Three strictly correlated electrons in a dot of 15 squares

In the continuous plane, the density ρ is constant on unit squares, listed with their lowest corners: A (1,0) 0.05, B (2,0) 0.15, C (0,1) 0.25, D (1,1) 0.2, E (2,1) 0.1, F (3,1) 0.1, G (0,2) 0.3, H (1,2) 0.25, J (2,2) 0.3, K (3,2) 0.3, L (0,3) 0.1, M (1,3) 0.3, P (2,3) 0.2, Q (3,3) 0.3, R (0,4) 0.1. Pairs at distance d repel with w = 1/d. V is the least mean repulsion of any plan, a joint distribution of the 3 positions with density ρ.

Bounds on V are rounded outwards (lower ones down, upper ones up). Gaps come from the printed numbers.

With ∫rρ = (5.9, 7.55) and ∫r²ρ = 37.50, the mean d² of a pair is at most (37.50 − 91.81/3) ≈ 6.90, which would need a fixed centre of mass. As w is falling and convex in d², V ≥ 1.142.

A plan on cell centres becomes a continuous one, with the same distances, when all particles slide together across their cells. This one gives V ≤ 1.333:
probability | cells | d² | repulsion, rounded
0.05 | AHQ | 4, 13, 5 | 0.500 + 0.277 + 0.447 = 1.224
0.15 | BHQ | 5, 10, 5 | 0.447 + 0.316 + 0.447 = 1.210
0.1 | CJL | 5, 4, 5 | 0.447 + 0.500 + 0.447 = 1.394
0.05 | CJM | 5, 5, 2 | 0.447 + 0.447 + 0.707 = 1.601
0.05 | CJR | 5, 9, 8 | 0.447 + 0.333 + 0.354 = 1.134
0.05 | CKM | 10, 5, 5 | 0.316 + 0.447 + 0.447 = 1.210
0.2 | DKM | 5, 4, 5 | 0.447 + 0.500 + 0.447 = 1.394
0.1 | EGP | 5, 4, 5 | 0.447 + 0.500 + 0.447 = 1.394
0.1 | FGP | 10, 5, 5 | 0.316 + 0.447 + 0.447 = 1.210
0.1 | GJQ | 4, 10, 2 | 0.500 + 0.316 + 0.707 = 1.523
0.05 | HKR | 4, 5, 13 | 0.500 + 0.447 + 0.277 = 1.224

For a lower bound, take any plan and round each coordinate up or down at random, independently and without bias, to a mesh of spacing h. That adds a variance of h²/6 on average, so if w″ ≤ κ the repulsion rises by at most κh²/6 for each pair and axis, or κh² in all. Lowering 1/d to (3c² − d²)/(2c³) for d < c makes κ = 2/c³. Whatever the plan, each cell's weight goes equally to its corners, giving node occupations m. So for any potential u on the nodes, the rounded plan costs at least the mesh bound, Σmu + min(repulsion − Σu), minimized over all their configurations. For h = 1 and c = 2.5, with an optimal u rounded:
y = 0, x = 1, 2, 3: m = 0.0125, 0.05, 0.0375; u = 0.065, 0.1, 0.065
y = 1, x = 0, 1, 2, 3, 4: m = 0.0625, 0.125, 0.125, 0.0875, 0.025; u = 0.113, 0.263, 0.322, 0.263, 0.113
y = 2, x = 0, 1, 2, 3, 4: m = 0.1375, 0.25, 0.2125, 0.2, 0.1; u = 0.213, 0.413, 0.487, 0.413, 0.213
y = 3, x = 0, 1, 2, 3, 4: m = 0.1, 0.2375, 0.2625, 0.275, 0.15; u = 0.213, 0.413, 0.494, 0.413, 0.213
y = 4, x = 0, 1, 2, 3, 4: m = 0.05, 0.125, 0.125, 0.125, 0.075; u = 0.119, 0.272, 0.322, 0.272, 0.119
y = 5, x = 0, 1: m = 0.025, 0.025; u = 0, 0.078
Rounded down, Σmu is 0.9738 and the minimum is 0.1784, with particles at (2, 0), (1, 3) and (3, 3).

Finer meshes, with upper bounds from sliding plans across cells of side h (the best of which stands for V in gap/V), give
h | nodes | c | mesh bound | κh², rounded up | V ≥ | V ≤ | gap/V | time
1 | 25 | 2.5 | 1.152 | 0.128 | 1.024 | 1.333 | 25% | 0.03 s
1/2 | 79 | 2.2 | 1.212 | 0.047 | 1.165 | 1.271 | 8.4% | 0.1 s
1/3 | 163 | 2.1 | 1.227 | 0.024 | 1.203 | 1.262 | 4.7% | 0.7 s
1/4 | 277 | 2.1 | 1.229 | 0.014 | 1.215 | 1.258 | 3.4% | 3 s

Averages over the finest plan (uncertified):
one electron in | the others' centre | nearest neighbour
A, around (1.5, 0.5) | (2.2, 3.1) | 2.4
B, around (2.5, 0.5) | (1.8, 2.9) | 2.5
C, around (0.5, 1.5) | (2.5, 2.9) | 2.2
D, around (1.5, 1.5) | (2.3, 3.2) | 2.1
E, around (2.5, 1.5) | (1.8, 3.2) | 2.1
F, around (3.5, 1.5) | (1.4, 2.7) | 2.3
G, around (0.5, 2.5) | (2.8, 2.4) | 2.1
H, around (1.5, 2.5) | (2.3, 2.6) | 2.0
J, around (2.5, 2.5) | (1.5, 2.6) | 2.0
K, around (3.5, 2.5) | (1.2, 2.6) | 2.1
L, around (0.5, 3.5) | (2.6, 2.3) | 2.2
M, around (1.5, 3.5) | (2.2, 1.9) | 2.0
P, around (2.5, 3.5) | (1.9, 1.8) | 2.0
Q, around (3.5, 3.5) | (1.4, 2.2) | 2.2
R, around (0.5, 4.5) | (2.3, 2.3) | 2.6